Cluster expansion of a lattice gas on the star lattice: how to share the energy among clusters

The infinite star lattice has sites (0,−5), (−5,0), (5,0), (3,1), (1,3), (0,5), repeated with periods (4,4) and (−4,8), with metric R² = x² + xy + y². Each site has an occupation n = 0 or 1, and H = Σ V nᵢnⱼ + Σ W nᵢnⱼnₖ − Σ μ nᵢ, counting each pair once, with couplings labelled by symmetry class. W acts on every image of the equilateral triangle (4,−1), (5,0), (3,1) (1/3 per site).

class | R² | example | pairs per site
1 | 3 | (5,0) to (3,1) | 1
2 | 4 | (3,1) to (1,3) | 1/2

Bound the ground-state energy per site, E₀, for (V₁, V₂, W, μ) = (4, −1, −2, 3), (4, −4, −2, 3) and (4, 3, −1, 6).

With spatial averages θ = ⟨n⟩, P = ⟨nᵢnⱼ⟩ and T = ⟨nᵢnⱼnₖ⟩, the energy per site is E = V₁P₁ + (1/2)V₂P₂ + (1/3)WT − μθ. If a cluster's energy ε averages to E over its symmetry images, then E₀ ≥ min ε. Equal shares divide each coefficient by the number of such terms in the cluster. Optimized shares, from a linear program, move weight between terms that are congruent under the lattice's symmetries. Consistent marginals also allow differences of congruent products that are not in H, which average to zero too. Every bound is checked exactly on all states. The clusters need not be nested, and a site's letter also stands for its value.

sites | cluster | terms in θ, P₁, P₂, T | states up to symmetry
4 | a (4,−1), b (5,0), c (3,1), d (1,3) | 4, 3, 1, 1 | 12
6 | a (4,−1), b (5,0), c (3,1), d (1,3), e (−1,4), f (0,5) | 6, 6, 1, 2 | 24
9 | a (4,−1), b (9,−1), c (5,0), d (7,0), e (3,1), f (8,1), g (1,3), k (−1,4), l (0,5) | 9, 9, 2, 3 | 272
12 | a (5,−5), b (3,−4), c (4,−3), d (4,−1), e (9,−1), f (5,0), g (7,0), k (3,1), l (8,1), m (1,3), o (−1,4), p (0,5) | 12, 12, 3, 4 | 752

The 4-site cluster can be checked by hand. The table below lists its states up to symmetry, with their sums of the terms in θ, P₁, P₂, T, and their energies.
For (4, −1, −2, 3), equal shares for (θ, P₁, P₂, T) are (−3/4, 4/3, −1/2, −2/3), which gives ε₁ ≥ −2. Adding (5/6)d − (5/12)(a + b), which averages to 0, gives ε₁′ ≥ −7/6.
For (4, −4, −2, 3), equal shares are (−3/4, 4/3, −2, −2/3), which gives ε₂ ≥ −7/2. Adding (11/6)d − (11/12)(a + b), which averages to 0, gives ε₂′ ≥ −2.
For (4, 3, −1, 6), equal shares are (−3/2, 4/3, 3/2, −1/3), which gives ε₃ ≥ −19/6. Adding (1/2)d − (5/6)c + (1/6)(a + b), which averages to 0, gives ε₃′ ≥ −7/3.

abcd | sums of its terms | 12ε₁ | 12ε₁′ | 12ε₂ | 12ε₂′ | 6ε₃ | 6ε₃′
0000 | 0, 0, 0, 0 | 0 | 0 | 0 | 0 | 0 | 0
0001 | 1, 0, 0, 0 | −9 | 1 | −9 | 13 | −9 | −6
0010 | 1, 0, 0, 0 | −9 | −9 | −9 | −9 | −9 | −14
0011 | 2, 0, 1, 0 | −24 | −14 | −42 | −20 | −9 | −11
0100 | 1, 0, 0, 0 | −9 | −14 | −9 | −20 | −9 | −8
0101 | 2, 0, 0, 0 | −18 | −13 | −18 | −7 | −18 | −14
0110 | 2, 1, 0, 0 | −2 | −7 | −2 | −13 | −10 | −14
0111 | 3, 1, 1, 0 | −17 | −12 | −35 | −24 | −10 | −11
1100 | 2, 1, 0, 0 | −2 | −12 | −2 | −24 | −10 | −8
1101 | 3, 1, 0, 0 | −11 | −11 | −11 | −11 | −19 | −14
1110 | 3, 3, 0, 1 | 13 | 3 | 13 | −9 | −5 | −8
1111 | 4, 3, 1, 1 | −2 | −2 | −20 | −20 | −5 | −5

For (4, −1, −2, 3), take particles only where y ≡ 0 mod 2 (6-site cell). Its moments (θ, P₁, P₂, T) are (1/3, 0, 1/3, 0), so E₀ ≤ −7/6. The table gives a lowest state of each cluster under equal shares, and its lower bounds. Gaps, in brackets, are relative to the ordering energy (a uniformly random configuration’s energy minus this one’s), −17/24 + 7/6 = 11/24. Consistent marginals gain nothing over optimized shares on these clusters.

sites | lowest state | equal | optimized
4 | 0011 | −2 (182%) | −7/6
6 | 001100 | −3/2 (73%) | −7/6
9 | 001110100 | −25/18 (48%) | −7/6
12 | 001001110100 | −5/4 (18%) | −7/6

So E₀ = −7/6. On 4 sites equal shares pick 0011, which, averaged over the cluster's symmetries, gives ⟨a⟩ = 0 but ⟨d⟩ = 1, although these are congruent.

For (4, −4, −2, 3), take vacancies only where x ≡ 0 mod 2 (6-site cell). Its moments are (2/3, 1/3, 2/3, 0), so E₀ ≤ −2. Gaps, in brackets, are relative to the ordering energy, −13/12 + 2 = 11/12. Consistent marginals gain nothing over optimized shares on these clusters.

sites | lowest state | equal | optimized
4 | 0011 | −7/2 (164%) | −2
6 | 001100 | −3 (109%) | −2
9 | 001110100 | −26/9 (97%) | −2
12 | 001101110100 | −8/3 (73%) | −2

So E₀ = −2.

For (4, 3, −1, 6), take particles only where 2x + y ≡ 1, 2 mod 6 (6-site cell). Its moments are (1/2, 1/6, 0, 0), so E₀ ≤ −7/3. Gaps, in brackets, are relative to the ordering energy, −5/3 + 7/3 = 2/3. Consistent marginals gain nothing over optimized shares on these clusters.

sites | lowest state | equal | optimized
4 | 1101 | −19/6 (125%) | −7/3
6 | 011011 | −8/3 (50%) | −7/3
9 | 011011011 | −8/3 (50%) | −7/3
12 | 011011011011 | −8/3 (50%) | −7/3

So E₀ = −7/3. On 4 sites equal shares pick 1101, which gives ⟨c⟩ = 0 but ⟨d⟩ = 1.

The linear programs for the two largest clusters took 0.1 s on 9 sites and 0.2 s on 12 sites.